Ranking eight arrangements of BH₃⁶⁺ at R = 1.25 bohr

Two electrons (three for doublets and quartets) move in the continuum around fixed charges Z = 5, 1, 1 and 1. In atomic units Ĥ is the sum of h = −∇²/2 − ΣZ/r for each electron and the Coulomb energies among the electrons and among the centres. With R = 1.25, the shapes are:
(a) H(1), H(2) and H(3) are each a distance R from B, in three perpendicular directions (C3v)
(b) H(1), H(2) and H(3) form an equilateral triangle of side R, and B is 3R/2 from each of them (C3v)
(c) H(2), H(3) and B are each a distance R from H(1), with H(2) and H(3) opposite and B at right angles to them (C2v, in the yz plane)
(d) H(1), H(2) and H(3) are each a distance R from B, with H(1) and H(2) opposite and H(3) at right angles to them (C2v, in the yz plane)
(e) H(1), H(2) and H(3) form an equilateral triangle of side R, and B is a distance R beyond H(3), on the line from the triangle's centre (C2v, in the yz plane)
(f) H(1), H(2) and B form an equilateral triangle of side R, and H(3) is a distance R beyond B, on the line from the triangle's centre (C2v, in the yz plane)
(g) H(1), H(2) and H(3) form an equilateral triangle of side R, and B is a distance 2R beyond H(3), on the line from the triangle's centre (C2v, in the yz plane)
(h) H(1), H(2) and B form an equilateral triangle of side R, and H(3) is a distance 2R beyond B, on the line from the triangle's centre (C2v, in the yz plane)
How are their lowest singlets, triplets, doublets and quartets ordered?

Bounds are rounded outwards (lower ones down, upper ones up). Widths come from the printed bounds.

Each shape's own Coulomb energy, and certified bounds on its lowest one-electron levels, are:

shape | centres' energy | lower bounds on the levels of h
(a) | 3·5/1.25 + 3·1/1.768 ≈ 13.697 | 1a₁ −14.908, 2a₁ −5.977, 1e −5.569
(b) | 3·1/1.25 + 3·5/1.875 = 10.4 | 1a₁ −14.118, 2a₁ −5.549, 1e −4.717
(c) | 2·1/1.25 + 5/1.25 + 2·5/1.7678 + 1/2.5 ≈ 11.657 | 1a₁ −14.444, 2a₁ −5.903, 1b₂ −5.109
(d) | 3·5/1.25 + 2·1/1.768 + 1/2.5 ≈ 13.531 | 1a₁ −14.908, 2a₁ −5.787, 1b₂ −5.737
(e) | 3·1/1.25 + 5/1.25 + 2·5/2.415 ≈ 10.541 | 1a₁ −14.163, 2a₁ −5.651, 1b₂ −4.676
(f) | 1/1.25 + 3·5/1.25 + 2·1/2.415 ≈ 13.628 | 1a₁ −14.906, 2a₁ −5.991, 1b₂ −5.391
(g) | 3·1/1.25 + 5/2.5 + 2·5/3.637 ≈ 7.150 | 1a₁ −13.451, 2a₁ −4.363, 1b₂ −4.062
(h) | 1/1.25 + 2·5/1.25 + 5/2.5 + 2·1/3.637 ≈ 11.350 | 1a₁ −14.508, 2a₁ −5.759, 1b₂ −5.112

The electrons' repulsion is positive, so filling those levels gives a lower bound, called bare. Bazley's bound restores part of the repulsion, by the Cauchy–Schwarz inequality 1/r₁₂ ≥ (Q r₁₂ Q)⁻¹ on a set Q of orbital pairs. Correlated Gaussians give the upper bound. If that lies below Bazley's bound ρ on the next level of the same symmetry (or a later one, if several are treated together), their residual, weighted by the inverse kinetic energy, gives a third lower bound (Temple and Lehmann). The lowest singlet has no node and so is totally symmetric, while for other spins the lower bounds are taken over every symmetry and Gaussians are tried in the likeliest. The leading configurations' weights are uncertified. Energies below include the centres' own, unrounded. Each enclosure's width is divided by the difference between the table's highest and lowest upper bounds, and braces group overlapping enclosures.

singlet | lowest found | bare | Bazley | best enclosure | width
(a) | ¹A₁ (1a₁)² 98% | −16.119 | −13.431 | [−13.1461547, −13.1461429] | 0.00032%
(b) | ¹A₁ (1a₁)² 98% | −17.836 | −15.127 | [−14.8374809, −14.8374680] | 0.00035%
(c) | ¹A₁ (1a₁)² 98% | −17.232 | −14.548 | [−14.2497732, −14.2497567] | 0.00045%
(d) | ¹A₁ (1a₁)² 98% | −16.285 | −13.572 | [−13.3049294, −13.3049123] | 0.00047%
(e) | ¹A₁ (1a₁)² 98% | −17.785 | −15.104 | [−14.7568210, −14.7568072] | 0.00038%
(f) | ¹A₁ (1a₁)² 98% | −16.184 | −13.476 | [−13.2072126, −13.2071901] | 0.00062%
(g) | ¹A₁ (1a₁)² 98% | −19.753 | −16.981 | [−16.7820955, −16.7820598] | 0.00098%
(h) | ¹A₁ (1a₁)² 98% | −17.667 | −14.902 | [−14.6910834, −14.6910683] | 0.00042%

So (g) < (b) < (e) < (h) < (c) < (d) < (f) < (a), with (g) the lowest of these by at least 1.9445789. Of 28 comparisons with the upper bounds, the bare bounds settle 3, Bazley's 22 and the best 28. Without the centres' energy the order is (a) < (d) < (f) < (h) < (c) < (e) < (b) < (g).

triplet | lowest found | bare | Bazley | best enclosure | width
(a) | ³A₁ 1a₁ 2a₁ 98% | −7.188 | −6.178 | [−6.159148, −6.158338] | 0.021%
(b) | ³A₁ 1a₁ 2a₁ 96% | −9.267 | −8.459 | [−8.435518, −8.434918] | 0.016%
(c) | ³A₁ 1a₁ 2a₁ 98% | −8.691 | −7.752 | [−7.728915, −7.728583] | 0.0087%
(d) | ³A₁ 1a₁ 2a₁ 97% | −7.164 | −6.151 | [−6.13446, −6.13278] | 0.044%
(e) | ³A₁ 1a₁ 2a₁ 96% | −9.273 | −8.399 | [−8.353122, −8.352796] | 0.0085%
(f) | ³A₁ 1a₁ 2a₁ 97% | −7.269 | −6.236 | [−6.220036, −6.219323] | 0.019%
(g) | ³A₁ 1a₁ 2a₁ 61% | −10.665 | −9.965 | [−9.96098, −9.95952] | 0.038%
(h) | ³A₁ 1a₁ 2a₁ 98% | −8.918 | −7.913 | [−7.899300, −7.899063] | 0.0062%

So (g) < (b) < (e) < (h) < (c) < (f) < (a) < (d), with (g) the lowest of these by at least 1.524002. Of 28 comparisons with the upper bounds, the bare bounds settle 19, Bazley's 28 and the best 28. Without the centres' energy the order is (a) < (f) < (d) < (c) < (h) < (e) < (b) < (g).

doublet | lowest found | bare | Bazley | best enclosure | width
(a) | ²A₁ | −22.096 | −17.415 | [−17.377, −17.087] | 9.9%
(c) | ²A₁ | −23.135 | −18.621 | [−18.3531, −18.2940] | 2.0%
(f) | ²A₁ | −22.175 | −17.450 | [−17.450, −17.153] | 10%
(g) | ²A₁ | −24.116 | −20.234 | [−20.0436, −20.0304] | 0.45%

No doublet was sought for (b), (d), (e) or (h). For the others (g) < (c) < {(f), (a)}, with (g) the lowest of these by at least 1.6773. Of 6 comparisons with the upper bounds, the bare bounds settle 0, Bazley's 5 and the best 5. Without the centres' energy the order is {(f), (a)} < (c) < (g).

quartet | lowest found | bare | Bazley | best enclosure | width
(a) | ⁴E | −12.757 | −9.998 | [−9.998, −9.942] | 2.0%
(c) | ⁴B₂ | −13.800 | −11.209 | [−11.209, −11.161] | 1.7%
(f) | ⁴A₁ | −12.660 | −10.051 | [−10.051, −10.0204] | 1.1%
(g) | ⁴A₁ | −14.727 | −12.803 | [−12.803, −12.785] | 0.63%

No quartet was sought for (b), (d), (e) or (h). For the others (g) < (c) < (f) < (a), with (g) the lowest of these by at least 1.576. Of 6 comparisons with the upper bounds, the bare bounds settle 2, Bazley's 6 and the best 6. Without the centres' energy the order is {(a), (f)} < (c) < (g).